Contact forces on a line: energy bounds for AAABC with masses 1 : 2 : 2

Particles on a continuous line, at zero total momentum, have H = Σpᵢ²/2mᵢ − Σgᵢⱼ δ(xᵢ − xⱼ), with ħ = 1, masses m_A = 1, m_B = 2 and m_C = 2, and couplings g_AA = 1, g_AB = 3, g_AC = 4 and g_BC = 3. Like particles are bosons. Bound the bottom E of the spectrum of AAABC, and test its stability.

Bounds given as decimals are rounded outwards (lower ones down, upper ones up), and decimal values of ε down. Percentages come from the printed numbers.

Pairs. If the kinetic energy is shared out as Σaᵢⱼpᵢⱼ², with pᵢⱼ conjugate to xᵢ − xⱼ, each attractive pair contributes at least −g²/4a. With μ the reduced mass, the naive a = 1/(8μ) drops the pairs' overall motion, and Hall and Post's a = (mᵢ + mⱼ)/(2μΣm) does not. Their optimized version also mixes spectators' momenta into each pᵢⱼ (particles are numbered alphabetically). Percentages are gaps to the best upper bound, relative to its size.
The attractive pairs AA, AB, AC and BC get a = (1/4, 3/16, 3/16, 1/8) and E ≥ 3 × (−1) + 3 × (−12) + 3 × (−64/3) − 18 = −121 (133%), or a = (2/7, 9/28, 9/28, 2/7) and E ≥ 3 × (−7/8) + 3 × (−7) + 3 × (−112/9) − 63/8 = −413/6 (33%). With p₁₂ = (p₁ − p₂)/2, p₁₄ = (p₁ − p₄)/2 − (1/5)(p₂ + p₃) − (11/70)p₅, p₁₅ = (p₁ − p₅)/2 − (8/33)(p₂ + p₃) − (13/66)p₄ and p₄₅ = (p₄ − p₅)/2 − (1/22)(p₁ + p₂ + p₃), the shares can be a = (0.13519, 0.33496, 0.42539, 0.26468), rounded down, and E ≥ −62.41 (20%).

Orderings. Cut space into the orderings of the particles, and split each contact's g into shares y and y′ for the two orderings that meet there. In one ordering, give the particles numbers u that step up by y from left to right. Completing the squares |∂ᵢΨ + 2mᵢuᵢΨ|², with Σmu shifted to 0, absorbs those shares and leaves the energy ε = −2[Σmu² − (Σmu)²/Σm], so E ≥ min ε. One choice is y = g/2. Another is Barta's, 2mᵢuᵢ = −∂ᵢ ln ψ for ψ = exp(−Σκᵢⱼ|xᵢ − xⱼ|) with κ = μg, and then ε is ψ's local energy. Mirror images are counted together.
Here κ = 1/2 (AA), 2 (AB), 8/3 (AC) and 3 (BC).
ordering | ε for y = g/2 | 2mu from ψ | its ε
AAABC | −220/7 | −17/3, −14/3, −11/3, 3, 11 | −397/6
AAACB | −292/7 | −17/3, −14/3, −11/3, 5, 9 | −361/6
AABAC | −412/7 | −17/3, −14/3, −1, 1/3, 11 | −115/2
AABCA | −304/7 | −17/3, −14/3, −1, 17/3, 17/3 | −923/18
AACAB | −502/7 | −17/3, −14/3, −1/3, 5/3, 9 | −875/18
AACBA | −328/7 | −17/3, −14/3, −1/3, 5, 17/3 | −887/18
ABAAC | −367/7 | −17/3, −5, −2/3, 1/3, 11 | −317/6
ABACA | −517/7 | −17/3, −5, −2/3, 17/3, 17/3 | −839/18
ACAAB | −61 | −17/3, −17/3, 2/3, 5/3, 9 | −827/18
BAAAC | −292/7 | −9, −5/3, −2/3, 1/3, 11 | −313/6
Halving is limited by ABACA, where u = (0, 3/2, 3, 5, 7) and E ≥ −2[225/2 − 23²/7] = −517/7 (42%). Barta's choice is limited by AAABC, and gives E ≥ −397/6 (27%).

Best shares. Maximizing min ε, with y + y′ ≥ g at each contact, is a convex problem, whose solution is rounded here. The last column compares its multipliers with the orderings' probabilities in the best one-term trial state shown below, each rounded so that they add up to 1.
ordering | y | ε | probability
AAABC | 0.5, 0.5, 2.225, 1.774 | −52.03 | 0.080 / 0.063
AAACB | 0.5, 0.5, 2.63, 1.226 | −52.05 | 0.088 / 0.078
AABAC | 0.5, 1.808, 0.775, 2.21 | −52.06 | 0.088 / 0.078
AABCA | 0.5, 1.987, 1.593, 1.79 | −52.06 | 0.149 / 0.152
AACAB | 0.5, 2.058, 1.37, 1.272 | −52.05 | 0.098 / 0.102
AACBA | 0.5, 2.225, 1.407, 1.728 | −52.05 | 0.153 / 0.162
ABAAC | 1.446, 1.192, 0.5, 2.343 | −52.05 | 0.078 / 0.076
ABACA | 1.574, 1.013, 1.775, 1.657 | −52.05 | 0.135 / 0.148
ACAAB | 1.538, 1.942, 0.5, 1.426 | −52.06 | 0.084 / 0.093
BAAAC | 1.554, 0.5, 0.5, 2.462 | −52.03 | 0.047 / 0.048
So E ≥ −52.06, and with six decimals in y, E ≥ −52.05 (0.25%, 0.09 s).

Upper bounds. The state exp(−Σ c × gap between neighbours) is continuous if each rate c depends only on the two groups that the gap separates, and an ordering then has weight Π1/c, as does its mirror image.
Barta's ψ has c = 17/3 (A|AABC), 9 (B|AAAC), 11 (C|AAAB), 31/3 (AA|ABC), 32/3 (AB|AAC), 34/3 (AC|AAB) and 14 (BC|AAA), and the weighted mean of its ε gives E ≤ −51.78. A sum of six such terms gives −51.92 (4.8 s).

Result. The same method bounds the fragments, whose energies are the break-up thresholds. For the whole cluster, −52.05 ≤ E ≤ −51.92. The thresholds obey E(AABC) ≥ −32.88, E(AAAC) ≥ −21.85, E(ABC) + E(AA) ≥ −17.32 and E(AAC) + E(AB) ≥ −15.55, and the rest are no lower than the last, so AAABC is stable by at least 19.